Contact forces on a line: energy bounds for AAB, AAAB, AAAAB and AAAAAB with masses 4 : 1

Particles on a continuous line, at zero total momentum, have H = Σpᵢ²/2mᵢ − Σgᵢⱼ δ(xᵢ − xⱼ), with ħ = 1, masses m_A = 4 and m_B = 1, and couplings g_AA = 2 and g_AB = 1. Like particles are bosons. Bound the bottom E of the spectrum of AAB, AAAB, AAAAB and AAAAAB, and test its stability.

Bounds given as decimals are rounded outwards (lower ones down, upper ones up), and decimal values of ε down. Percentages come from the printed numbers.

Pairs. If the kinetic energy is shared out as Σaᵢⱼpᵢⱼ², with pᵢⱼ conjugate to xᵢ − xⱼ, each attractive pair contributes at least −g²/4a. With μ the reduced mass, the naive a = 1/[2μ(N − 1)], for N particles, drops the pairs' overall motion, and Hall and Post's a = (mᵢ + mⱼ)/(2μΣm) does not. Their optimized version also mixes spectators' momenta into each pᵢⱼ (particles are numbered alphabetically). Percentages are gaps to the best upper bound, relative to its size.
For AAB, the attractive pairs AA and AB get a = (1/8, 5/16) and E ≥ −8 + 2 × (−4/5) = −48/5 (75%), or a = (2/9, 25/72) and E ≥ −9/2 + 2 × (−18/25) = −297/50 (8.3%). With p₁₂ = (p₁ − p₂)/2 and p₁₃ = (p₁ − p₃)/2 + (5/12)p₂, the shares can be a = (0.2457, 0.3062), rounded down, and E ≥ −5.703 (4.0%).
For AAAB, the attractive pairs AA and AB get a = (1/12, 5/24) and E ≥ 3 × (−12) + 3 × (−6/5) = −198/5 (106%), or a = (2/13, 25/104) and E ≥ 3 × (−13/2) + 3 × (−26/25) = −1131/50 (17%). With p₁₂ = (p₁ − p₂)/2 and p₁₄ = (p₁ − p₄)/2 + (5/12)(p₂ + p₃), the shares can be a = (0.16479, 0.20242), rounded down, and E ≥ −21.92 (14%).
For AAAAB, the attractive pairs AA and AB get a = (1/16, 5/32) and E ≥ 6 × (−16) + 4 × (−8/5) = −512/5 (124%), or a = (2/17, 25/136) and E ≥ 6 × (−17/2) + 4 × (−34/25) = −1411/25 (23%). With p₁₂ = (p₁ − p₂)/2 and p₁₅ = (p₁ − p₅)/2 + (5/12)(p₂ + p₃ + p₄), the shares can be a = (0.12395, 0.15111), rounded down, and E ≥ −55.03 (20%).
For AAAAAB, the attractive pairs AA and AB get a = (1/20, 1/8) and E ≥ 10 × (−20) + 5 × (−2) = −210 (136%), or a = (2/21, 25/168) and E ≥ 10 × (−21/2) + 5 × (−42/25) = −567/5 (28%). With p₁₂ = (p₁ − p₂)/2 and p₁₆ = (p₁ − p₆)/2 + (5/12)(p₂ + p₃ + p₄ + p₅), the shares can be a = (0.09933, 0.1205), rounded down, and E ≥ −111.05 (25%).

Orderings. Cut space into the orderings of the particles, and split each contact's g into shares y and y′ for the two orderings that meet there. In one ordering, give the particles numbers u that step up by y from left to right. Completing the squares |∂ᵢΨ + 2mᵢuᵢΨ|², with Σmu shifted to 0, absorbs those shares and leaves the energy ε = −2[Σmu² − (Σmu)²/Σm], so E ≥ min ε. One choice is y = g/2. Another is Barta's, 2mᵢuᵢ = −∂ᵢ ln ψ for ψ = exp(−Σκᵢⱼ|xᵢ − xⱼ|) with κ = μg, and then ε is ψ's local energy. Mirror images are counted together.
For AAB, κ = 4 (AA) and 4/5 (AB).
ordering | ε for y = g/2 | 2mu from ψ | its ε
AAB | −52/9 | −24/5, 16/5, 8/5 | −136/25
ABA | −4 | −24/5, 0, 24/5 | −144/25
Halving is limited by AAB, where u = (0, 1, 3/2) and E ≥ −2[25/4 − (11/2)²/9] = −52/9 (5.3%). Barta's choice is limited by ABA, and gives E ≥ −144/25 (5.0%).
For AAAB, κ = 4 (AA) and 4/5 (AB).
ordering | ε for y = g/2 | 2mu from ψ | its ε
AAAB | −262/13 | −44/5, −4/5, 36/5, 12/5 | −478/25
AABA | −214/13 | −44/5, −4/5, 4/5, 44/5 | −494/25
Halving is limited by AAAB, where u = (0, 1, 2, 5/2) and E ≥ −2[105/4 − (29/2)²/13] = −262/13 (4.6%). Barta's choice is limited by AABA, and gives E ≥ −494/25 (2.6%).
For AAAAB, κ = 4 (AA) and 4/5 (AB).
ordering | ε for y = g/2 | 2mu from ψ | its ε
AAAAB | −808/17 | −64/5, −24/5, 16/5, 56/5, 16/5 | −1136/25
AAABA | −712/17 | −64/5, −24/5, 16/5, 8/5, 64/5 | −232/5
AABAA | −40 | −64/5, −24/5, 0, 24/5, 64/5 | −1168/25
Halving is limited by AAAAB, where u = (0, 1, 2, 3, 7/2) and E ≥ −2[273/4 − (55/2)²/17] = −808/17 (4.0%). Barta's choice is limited by AABAA, and gives E ≥ −1168/25 (2.2%).
For AAAAAB, κ = 4 (AA) and 4/5 (AB).
ordering | ε for y = g/2 | 2mu from ψ | its ε
AAAAAB | −1930/21 | −84/5, −44/5, −4/5, 36/5, 76/5, 4 | −442/5
AAAABA | −590/7 | −84/5, −44/5, −4/5, 36/5, 12/5, 84/5 | −2242/25
AAABAA | −1690/21 | −84/5, −44/5, −4/5, 4/5, 44/5, 84/5 | −2258/25
Halving is limited by AAAAAB, where u = (0, 1, 2, 3, 4, 9/2) and E ≥ −2[561/4 − (89/2)²/21] = −1930/21 (3.4%). Barta's choice is limited by AAABAA, and gives E ≥ −2258/25 (1.6%).

Best shares. Maximizing min ε, with y + y′ ≥ g at each contact, is a convex problem, whose solution is rounded here. The last column compares its multipliers with the orderings' probabilities in the best one-term trial state shown below, each rounded so that they add up to 1. For AAB:
ordering | y | ε | probability
AAB | 1, 0.414 | −5.486 | 0.852 / 0.857
ABA | 0.586, 0.586 | −5.495 | 0.148 / 0.143
So E ≥ −5.495, and with six decimals in y, E ≥ −5.48651 (0.0073%, 0.04 s).
For AAAB:
ordering | y | ε | probability
AAAB | 1, 1, 0.329 | −19.27 | 0.779 / 0.786
AABA | 1, 0.5, 0.671 | −19.26 | 0.221 / 0.214
So E ≥ −19.27, and with six decimals in y, E ≥ −19.2594 (0.0052%, 0.01 s).
For AAAAB:
ordering | y | ε | probability
AAAAB | 1, 1, 1, 0.243 | −45.72 | 0.732 / 0.739
AAABA | 1, 1, 0.414, 0.757 | −45.71 | 0.190 / 0.185
AABAA | 1, 0.586, 0.586, 1 | −45.75 | 0.078 / 0.076
So E ≥ −45.75, and with six decimals in y, E ≥ −45.7185 (0.0037%, 0.02 s).
For AAAAAB:
ordering | y | ε | probability
AAAAAB | 1, 1, 1, 1, 0.157 | −88.87 | 0.697 / 0.706
AAAABA | 1, 1, 1, 0.329, 0.843 | −88.89 | 0.173 / 0.168
AAABAA | 1, 1, 0.5, 0.671, 1 | −88.85 | 0.130 / 0.126
So E ≥ −88.89, and with six decimals in y, E ≥ −88.8639 (0.0026%, 0.02 s).

Upper bounds. The state exp(−Σ c × gap between neighbours) is continuous if each rate c depends only on the two groups that the gap separates, and an ordering then has weight Π1/c, as does its mirror image.
For AAB, ψ has c = 24/5 (A|AB) and 8/5 (B|AA), and the weighted mean of its ε gives E ≤ −192/35. A sum of six such terms gives −5.48611 (0.1 s).
For AAAB, ψ has c = 44/5 (A|AAB), 12/5 (B|AAA) and 48/5 (AA|AB), and the weighted mean of its ε gives E ≤ −674/35. A sum of six such terms gives −19.2584 (0.2 s).
For AAAAB, ψ has c = 64/5 (A|AAAB), 16/5 (B|AAAA), 88/5 (AA|AAB) and 72/5 (AB|AAA), and the weighted mean of its ε gives E ≤ −320/7. A sum of six such terms gives −45.7168 (0.08 s).
For AAAAAB, ψ has c = 84/5 (A|AAAAB), 4 (B|AAAAA), 128/5 (AA|AAAB), 96/5 (AB|AAAA) and 132/5 (AAA|AAB), and the weighted mean of its ε gives E ≤ −622/7. A sum of six such terms gives −88.8616 (0.1 s).

Result. The same method bounds the fragments, whose energies are the break-up thresholds. For AAB, −5.48651 ≤ E ≤ −5.48611. The thresholds obey E(AA) ≥ −4 and E(AB) ≥ −2/5, so AAB is stable by at least 1.4. For AAAB, −19.2594 ≤ E ≤ −19.2584. The thresholds obey E(AAA) ≥ −16.0000, E(AAB) ≥ −5.4866 and E(AB) + E(AA) ≥ −4.4000, so AAAB is stable by at least 3.2. For AAAAB, −45.7185 ≤ E ≤ −45.7168. The thresholds obey E(AAAA) ≥ −40.0000, E(AAAB) ≥ −19.2594, E(AAA) + E(AB) ≥ −16.4000 and E(AAB) + E(AA) ≥ −9.4866, so AAAAB is stable by at least 5.7. For AAAAAB, −88.8639 ≤ E ≤ −88.8616. The thresholds obey E(AAAAA) ≥ −80.0000, E(AAAAB) ≥ −45.7185, E(AAAA) + E(AB) ≥ −40.4000 and E(AAAB) + E(AA) ≥ −23.2594, and the rest are no lower than the last, so AAAAAB is stable by at least 8.8.